Counting the levels of the logarithmic potential for charmonium

In the continuum in three dimensions, H = −0.625∇² + V(r), in GeV and GeV⁻¹, for two quarks of mass 1.6, with V(r) = 0.75 ln r. For E = 2.3, 2.1 and 1.8, limit the number N(ℓ) of levels below E with angular momentum ℓ, and the total Σ(2ℓ + 1)N(ℓ).

Limits and their constants are rounded outwards to the digits shown (lower ones down, upper ones up), before being turned into whole counts. The tables' limits and the percentages come from the printed numbers.

In t = ln r, N(ℓ) counts the levels of −d²/dt² − q below −λ², where λ = ℓ + ½ and q = r²(E − V)/0.625. At E = 2.3, q = 3.68r² − 1.2r² ln r, which peaks at r ≈ 13 and vanishes at 21.5. As q ≤ 101.75 ≤ 10.5², only ℓ ≤ 9 can count (Hardy). Each nodal interval needs its own share of ∫q₊^p dt, where q₊ = max(q, 0) (Bargmann for p = 1, otherwise Glaser–Martin–Grosse–Thirring):
∫q₊ dt ≈ 138.29, times 1/2, gives N ≤ 69.15/λ
∫q₊² dt ≈ 9562.2, times 3/16, gives N ≤ 1793/λ³
∫q₊⁴ dt ≈ 6.8577×10⁷, times 945/8192, gives N ≤ 7911000/λ⁷
∫√q₊ dt ≈ 20.844, times 2/π, gives N ≤ 13.27, as V is monotonic (Calogero–Cohn)
Solvable wells in t, with y ∝ r^b, give both limits. Morse's c + A(2y − y²) has ⌈(√A − √(λ² − c))/|b| − ½⌉ levels. Pöschl and Teller's c + Ay/(1 + y)² has ⌈(√(A + b²/4) − 2√(λ² − c))/b − ½⌉ levels. A negative count means none. Interval arithmetic proves:
(a) Aimed at ℓ = 0, y = (r/13)^(3/2) allows q ≥ −0.55 + 100(2y − y²), so N ≥ ⌈37/6 − 2√(λ² + 0.55)/3⌉.
(b) Aimed at ℓ = 6, y = (r/12)³ allows q ≤ 22.92 + 332y/(1 + y)², so N ≤ ⌈5.595 − 2√(λ² − 22.92)/3⌉ for λ² > 22.92.
(c) Aimed at ℓ = 0, y = r/12 allows q ≤ 110(2y − y²), so N ≤ ⌈9.989 − λ⌉.
The table has the three integral limits that depend on λ, which are to be rounded down, and the lettered ones, which are to be rounded up. Then come the range that all the limits prove, Calogero and Cohn's included, and the true N from a validated node count.
ℓ | p=1 | p=2 | p=4 | (a) | (b) | (c) | proved | N
0 | 138.3 | 14400 | 1020000000 | 5.57 | none | 9.49 | 6–10 | 6
1 | 46.1 | 532 | 464000 | 5.05 | none | 8.49 | 6–9 | 6
2 | 27.7 | 115 | 13000 | 4.42 | none | 7.49 | 5–8 | 5
3 | 19.8 | 41.9 | 1230 | 3.78 | none | 6.49 | 4–7 | 4
4 | 15.4 | 19.7 | 212 | 3.12 | none | 5.49 | 4–6 | 4
5 | 12.6 | 10.8 | 51.97 | 2.46 | 3.80 | 4.49 | 3–4 | 3
6 | 10.7 | 6.53 | 16.2 | 1.80 | 2.67 | 3.49 | 2–3 | 2
7 | 9.22 | 4.26 | 5.93 | 1.14 | 1.75 | 2.49 | 2 | 2
8 | 8.14 | 2.92 | 2.47 | 0.47 | 0.92 | 1.49 | 1 | 1
9 | 7.28 | 2.10 | 1.14 | −0.19 | 0.13 | 0.49 | 0–1 | 0
The total, 219, is bracketed by 6 + 18 + 25 + 28 + 36 + 33 + 26 + 30 + 17 = 219 and 10 + 27 + 40 + 49 + 54 + 44 + 39 + 30 + 17 + 19 = 329. For ℓ ≤ 9, Bargmann alone allows 1345, and all the integrals 626. Numerically, as λ rises from ½, N drops at λ ≈ 1.92, 3.49, 5.01, 6.49, 7.95 and 9.38. These have Σλ ≈ 34.24 and Σλ³ ≈ 1776, which are 50% and 99% of their Lieb–Thirring limits, 69.15 and 1793.

At E = 2.1, q = 3.36r² − 1.2r² ln r, which peaks at r ≈ 10 and vanishes at 16.4. As q ≤ 59.7 ≤ 8.5², only ℓ ≤ 7 can count. The integrals are about 81.128, 3290.9, 8122400 and 15.965, so N ≤ 40.57/λ, 617.1/λ³, 937000/λ⁷ and 10.17.
(a) Aimed at ℓ = 0, y = (r/10)^(3/2) allows q ≥ −0.32 + 59(2y − y²), so N ≥ ⌈4.620 − 2√(λ² + 0.32)/3⌉.
(b) Aimed at ℓ = 5, y = (r/9)⁴ allows q ≤ 21.61 + 180y/(1 + y)², so N ≤ ⌈2.892 − √(λ² − 21.61)/2⌉ for λ² > 21.61.
(c) Aimed at ℓ = 0, y = r/9.2 allows q ≤ 61(2y − y²), so N ≤ ⌈7.311 − λ⌉.
ℓ | p=1 | p=2 | p=4 | (a) | (b) | (c) | proved | N
0 | 81.2 | 4940 | 120000000 | 4.11 | none | 6.82 | 5–7 | 5
1 | 27.1 | 183 | 54900 | 3.55 | none | 5.82 | 4–6 | 4
2 | 16.3 | 39.5 | 1540 | 2.91 | none | 4.82 | 3–5 | 4
3 | 11.6 | 14.4 | 146 | 2.25 | none | 3.82 | 3–4 | 3
4 | 9.02 | 6.78 | 25.1 | 1.59 | none | 2.82 | 2–3 | 2
5 | 7.38 | 3.71 | 6.16 | 0.93 | 1.43 | 1.82 | 1–2 | 2
6 | 6.25 | 2.25 | 1.92 | 0.27 | 0.63 | 0.82 | 1 | 1
7 | 5.41 | 1.47 | 0.71 | −0.40 | −0.05 | −0.18 | 0 | 0
The total, 111, is bracketed by 5 + 12 + 15 + 21 + 18 + 11 + 13 = 95 and 7 + 18 + 25 + 28 + 27 + 22 + 13 = 140.

At E = 1.8, q = 2.88r² − 1.2r² ln r, which peaks at r ≈ 6.7 and vanishes at 11.0. As q ≤ 26.83 ≤ 5.5², only ℓ ≤ 4 can count. The integrals are about 36.453, 664.42, 331090 and 10.701, so N ≤ 18.23/λ, 124.6/λ³, 38200/λ⁷ and 6.82.
(a) Aimed at ℓ = 0, y = (r/6.7)^(3/2) allows q ≥ −0.19 + 27(2y − y²), so N ≥ ⌈2.964 − 2√(λ² + 0.19)/3⌉.
(b) Aimed at ℓ = 3, y = (r/6)³ allows q ≤ 5.48 + 92y/(1 + y)², so N ≤ ⌈2.737 − 2√(λ² − 5.48)/3⌉ for λ² > 5.48.
(c) Aimed at ℓ = 0, y = r/6.7 allows q ≤ 27(2y − y²), so N ≤ ⌈4.697 − λ⌉.
ℓ | p=1 | p=2 | p=4 | (a) | (b) | (c) | proved | N
0 | 36.5 | 997 | 4890000 | 2.52 | none | 4.20 | 3–5 | 3
1 | 12.2 | 36.92 | 2240 | 1.92 | none | 3.20 | 2–4 | 3
2 | 7.30 | 7.98 | 62.6 | 1.27 | 2.16 | 2.20 | 2–3 | 2
3 | 5.21 | 2.91 | 5.94 | 0.61 | 1.01 | 1.20 | 1–2 | 1
4 | 4.06 | 1.37 | 1.03 | −0.06 | 0.18 | 0.20 | 0–1 | 0
The total, 29, is bracketed by 3 + 6 + 10 + 7 = 26 and 5 + 12 + 15 + 14 + 9 = 55.